Quantum Max Cut on a polyhedron of 4 triangles, 2 quadrilaterals and 4 pentagons, with weights

On 12 qubits, hᵢⱼ = (1 − SWAPᵢⱼ)/2 projects on a singlet. Bound the top eigenvalue λ of Σ w hᵢⱼ over the 20 edges:
w = 2 on 1–2, 3–9, 4–11, 5–6
w = 1 on 1–7, 1–8, 2–3, 2–5, 3–4, 4–5, 6–7, 6–12, 7–8, 7–12, 8–9, 8–10, 9–10, 10–11, 10–12, 11–12

Bounds are rounded outwards (lower ones down, upper ones up). Percentages come from the printed bounds, and the share of λ that the matching achieves is rounded down.

Any state's score bounds λ from below. A maximum cut, {1,3,5,8,11,12} | {2,4,6,7,9,10}, misses 1–8, 6–7, 9–10, 11–12, and scores 20/2 as a product state. Singlets on the matching 1–2, 3–9, 4–11, 5–6, 7–8, 10–12 leave 1/4 on the other edges, and score 10 + 14/4 = 13.5.

From above, a star of d edges has Σh ≤ (d+1)/2, so the positive parts of 2⟨h⟩ − 1 form a fractional matching. Its dual, yᵢ + yⱼ ≥ w with y = 2 on {11}, 3/2 on {2,3}, 1 on {5,6} and 1/2 on {1,7,8,9,10,12} (0 elsewhere), gives λ ≤ (24 + 10)/2 = 17.

Squares of Hermitian operators are nonnegative, and expand by h² = h and {hᵢⱼ, hᵢₖ} = (hᵢⱼ + hᵢₖ − hⱼₖ)/2. Images are under the 8 symmetries generated by (3 5)(6 9)(7 8)(10 12) and (1 6)(2 5)(3 4)(8 12)(9 11).
  (6 − 5h₁,₂ − (h₂,₃ + h₂,₅))² = 36 − 30h₁,₂ − 8(h₂,₃ + h₂,₅) − 2.5(h₁,₃ + h₁,₅) − 0.5h₃,₅, weight 3, 4 images
  (3 − 2(h₁,₇ + h₁,₈ + h₇,₈))² = 9 − 6(h₁,₇ + h₁,₈ + h₇,₈), weight 8, 4 images
The weighted sum is ≥ 0, with constant 4×3×36 + 4×8×9 = 720. Dropping non-edges, each coefficient of −h should reach 48w:
  1–2, 3–9, 4–11, 5–6: 3×30 = 90, short by 6 each
  8 edges like 1–7: 8×6 = 48
  2–3, 2–5, 3–4, 4–5: 2×3×8 = 48
  7–8, 7–12, 8–10, 10–12: 8×6 = 48
Since h ≤ 1, λ ≤ (720 + 24)/48 = 15.5.

Diagonalization certifies 14.35884 ≤ λ ≤ 14.35885. Measured from the lower end, the stars are 18% off and these squares 7.9%. At level k of a hierarchy, a semidefinite program finds the best sum of squares of degree-k polynomials in Paulis or swaps:
  Pauli level 1 (13 moments): λ ≤ 18.0001, 25% off
  swap level 1 (225 moments, 0.1 s): λ ≤ 14.5409, 1.3% off
  Pauli level 2 (225 moments, 0.3 s): λ ≤ 14.4007, 0.29% off
  swap level 1 plus products of two edges (1045 moments, 3 s): λ ≤ 14.35886, <0.001% off

Uncertified ⟨h⟩ at swap level 1 (in brackets, the top eigenstate), for one edge of each symmetry class: 0.91 (0.96) on 1–2, 0.36 (0.29) on 1–7, 0.42 (0.36) on 2–3, 0.68 (0.73) on 7–8.

Total spin 6 scores 0. For each lower total spin S, the top eigenvalue, and its bound from swap level 1 with ⟨hS²⟩ = S(S+1)⟨h⟩ imposed:
  S = 5, irrep [11,1], dimension 12 − 1 = 11: x/2 ≈ 3.618, where x² − 10x + 20 = 0; bound 3.783
  S = 4, irrep [10,2], dimension 66 − 12 = 54: 6.732; bound 7.355
  S = 3, irrep [9,3], dimension 220 − 66 = 154: 9.427; bound 10.351
  S = 2, irrep [8,4], dimension 495 − 220 = 275: 12.095; bound 12.535
  S = 1, irrep [7,5], dimension 792 − 495 = 297: 13.574; bound 13.895
  S = 0, irrep [6,6], dimension 924 − 792 = 132: 14.359; bound 14.537
Only S = 0 has a bound reaching λ.

By the printed squares alone, the matching achieves 13.5/15.5 ≥ 87.0% of λ.